Moment hierarchy for the spin-1 Heisenberg model on the plaquette square lattice, J = (1, 0.5)

Spins 1 sit on the infinite plaquette square lattice. Its 2D cell has four sites (A1 to A4), and A2(0,−1) is A2 shifted by (0,−1) cells. Each cell's eight bonds form two symmetry classes:
class 1, J₁ = 1: A1–A2, A1–A4, A2–A3, A3–A4 (making squares)
class 2, J₂ = 0.5: A1–A2(0,−1), A1–A4(−1,0), A2–A3(−1,0), A3–A4(0,1) (making squares)
H = Σ J Sᵢ·Sⱼ counts each bond once, with ħ = 1. Bound the ground-state energy per site, e.

Bounds and proved ranges are rounded outwards (lower ends down, upper ends up), and a tiny safety margin can shift even round values. Gaps and percentages come from the printed numbers.

Let c₁, c₂ be the means of ⟨S·S⟩ over each class. Then e = c₁ + 0.5 c₂. Squares give a first bound. Their four-spin terms cancel by S×S = iS, and an unbonded pair is given its extreme S·S.
Let S be A1's spin, and L₁ the sum over A2, A4 and L₂ the sum over A2(0,−1), A4(−1,0). For U = −3.77 S − L₁ − 0.46 L₂ + iS×(L₁ + 0.46 L₂) and V = 3.77 + S·(L₁ + 0.46 L₂),
  0 ≤ U†·U + V² = 42.6387 + 19.62 S·L₁ + 9.7704 S·L₂ + 3L₁² + 2.76 L₁·L₂ + 0.6348 L₂².
On average S·L₁ = 2c₁, S·L₂ = 2c₂, L₁² ≤ 6, L₁·L₂ ≤ 4 and L₂² ≤ 6, so 39.24 c₁ + 19.5408 c₂ ≥ −75.4875.
Multiplying by 0.02548 gives e ≥ −1.92343 + R, with the remainder R = 0.00017 c₁ + 0.00211 c₂ (rounded away from zero). Since c₁ ≥ −2 and c₂ ≥ −2, R ≥ −0.00456. So e ≥ −1.9280.

Any state bounds e from above. These repeat a unit along the given cell vectors, perhaps with commuting or disjoint gates on top, so that interval arithmetic can evaluate them on the infinite lattice.
optimized unit | repeated by | e ≤
four unentangled spins | (1,0) (0,1) | −1.5 + 10⁻⁶
four spins with 8 commuting gates exp(−iθSᶻSᶻ), one a bond, in local axes | (1,0) (0,1) | −1.7253
one 8-site cluster | (1,0) (0,2) | −1.7330
one 8-site cluster joined by two 3-site and one 2-site gate | (1,0) (0,2) | −1.7616

The matrix ⟨P†Q⟩ over any list of operators is positive semidefinite in every state. A ground state averaged over symmetries keeps its energy, so entries can be equated under translations and 8 point operations, and many vanish or coincide by spin symmetries and time reversal. Optimizing over the remaining entries, or moments, is a semidefinite program, whose dual certificate is verified in interval arithmetic. The list is centred on A1, with 1 included, and reach is the sum of an operator's sites' distances from the centre, in bonds. For example, with A1, A2, A2(0,−1) as sites 0 to 2, the matrix's real part, summed over components, includes
P \ Q | S₀ | S₁ | S₂ | iS₀×S₁ | iS₀×S₂
S₀ | 2 | c₁ | c₂ | −c₁ | −c₂
S₁ | c₁ | 2 | ⟨S₁·S₂⟩ | c₁ | 0
S₂ | c₂ | ⟨S₁·S₂⟩ | 2 | 0 | c₂
iS₀×S₁ | −c₁ | c₁ | 0 | 4 − c₁ − ⟨(S₀·S₁)²⟩ | 2⟨S₁·S₂⟩ − Re⟨(S₀·S₁)(S₀·S₂)⟩
iS₀×S₂ | −c₂ | 0 | c₂ | 2⟨S₁·S₂⟩ − Re⟨(S₀·S₁)(S₀·S₂)⟩ | 4 − c₂ − ⟨(S₀·S₂)²⟩

rung | operators added (how many) | moments | e ≥ | relative gap to −1.7616 | uncertified c₁, c₂ | seconds
1 | Sᵢ to reach 1 (5) | 6 | −3.0001 | 70% | −2.00, −2.00 | <0.1
2 | Sᵢ to reach 4 (41) | 54 | −3.0001 | 70% | −2.00, −2.00 | <0.1
3 | Sᵢ·Sⱼ on bonds to reach 7 (64) | 198 | −3.0001 | 70% | −2.00, −2.00 | <0.1
4 | Sᵢ×Sⱼ on bonds to reach 5 (36) | 341 | −1.8473 | 4.9% | −1.33, −1.04 | 0.2
5 | rank-2 SᵢSⱼ on bonds to reach 5 (36) | 341 | −1.8473 | 4.9% | −1.33, −1.04 | 0.2
6 | products of spins two steps apart to reach 2 (42) | 759 | −1.8239 | 3.5% | −1.32, −1.01 | 0.4
7 | three-spin products to reach 3 (72) | 1380 | −1.8164 | 3.1% | −1.32, −1.00 | 0.9
8 | Sᵢ to reach 8 (145); Sᵢ·Sⱼ on bonds to reach 11 (144); Sᵢ×Sⱼ on bonds to reach 11 (144); rank-2 SᵢSⱼ on bonds to reach 11 (144); products of spins two steps apart to reach 6 (282); three-spin products to reach 5 (136) | 6939 | −1.8036 | 2.4% | −1.31, −0.98 | 78
Rank 2 is the symmetric traceless part of the tensor product, and pairs two steps apart get all three products. Three-spin products live on connected triples, as Sᵢ(Sⱼ·Sₖ) and Sᵢ·(Sⱼ×Sₖ). The levels of a two-arm star require 2c₁ ≥ −3, but rungs 1, 2 and 3 have −4.00, −4.00 and −4.00. Rung 4 has −2.66.

Starting from rung 7's −1.8164, each group of operators is either dropped or extended by one shell, and the extensions' gains were used to choose rung 8:
operators | e ≥ if dropped | next reach (how many) | moments | e ≥ if extended
Sᵢ | −1.8526 | 5 (61) | 1617 | −1.8126
Sᵢ·Sⱼ on bonds | −1.8214 | 9 (100) | 1550 | −1.8163
Sᵢ×Sⱼ on bonds | −1.8443 | 7 (64) | 1652 | −1.8113
rank-2 SᵢSⱼ on bonds | −1.8164 | 7 (64) | 1652 | −1.8164
products of spins two steps apart | −1.8220 | 4 (138) | 1970 | −1.8150
three-spin products | −1.8239 | 4 (88) | 1606 | −1.8162
Dropping Sᵢ costs most, 0.0362 or 66% of that rung's gap. Of the extensions that were run, that of Sᵢ×Sⱼ on bonds gains most, 0.0051 or 9.3% of that rung's gap.

Rung 8 raises the −1.9280 worked out above to −1.8036, with a separate certificate that isn't printed. So −1.8036 ≤ e ≤ −1.7616, which is 0.2616 to 0.3036 below the unentangled state's −1.5. Quantum Monte Carlo on 1024 sites at temperature 1/20 gives an uncertified −1.7856 ± 0.0004, 43% of the way from the lower bound to the upper. Minimizing and maximizing a mean under rung 7 and e ≤ −1.7616 bounds it too.
symmetry-averaged mean | rung 8, uncertified | best trial state | proved range
c₁ | −1.313 | −1.300 | −1.427 to −1.155
c₂ | −0.982 | −0.924 | −1.213 to −0.670
S·S on A1–A3 (2 steps) | 0.964 | not run | ≥ 0.793
S·S on A1–A3(−1,0) (2 steps) | 0.839 | not run | 0.593 to 0.973
S·S on A1–A2(1,0) (3 steps) | −0.784 | not run | −1.038 to −0.474
S·S on A1–A2(1,−1) (3 steps) | −0.750 | not run | −1.046 to −0.316
S·S on A1–A1(1,1) (4 steps) | 0.728 | not run | not run

At other values of the spin S, rung 7 and a state with commuting gates, its repeating unit and angles chosen afresh for each row, give these bounds, beside the rung's uncertified means, all divided by S²:
S | e/S² ≥ | e/S² ≤ | relative gap | c₁ | c₂ | S·S on A1–A3
1/2 | −2.1967 | −1.9894 | 10% | −1.75 | −0.88 | 0.96
3/2 | −1.7032 | −1.6463 | 3.5% | −1.20 | −1.01 | 0.98
2 | −1.6496 | −1.6083 | 2.6% | −1.15 | −1.01 | 0.98
5/2 | −1.6183 | −1.5860 | 2.0% | −1.11 | −1.01 | 0.99
3 | −1.5979 | −1.5713 | 1.7% | −1.09 | −1.01 | 0.99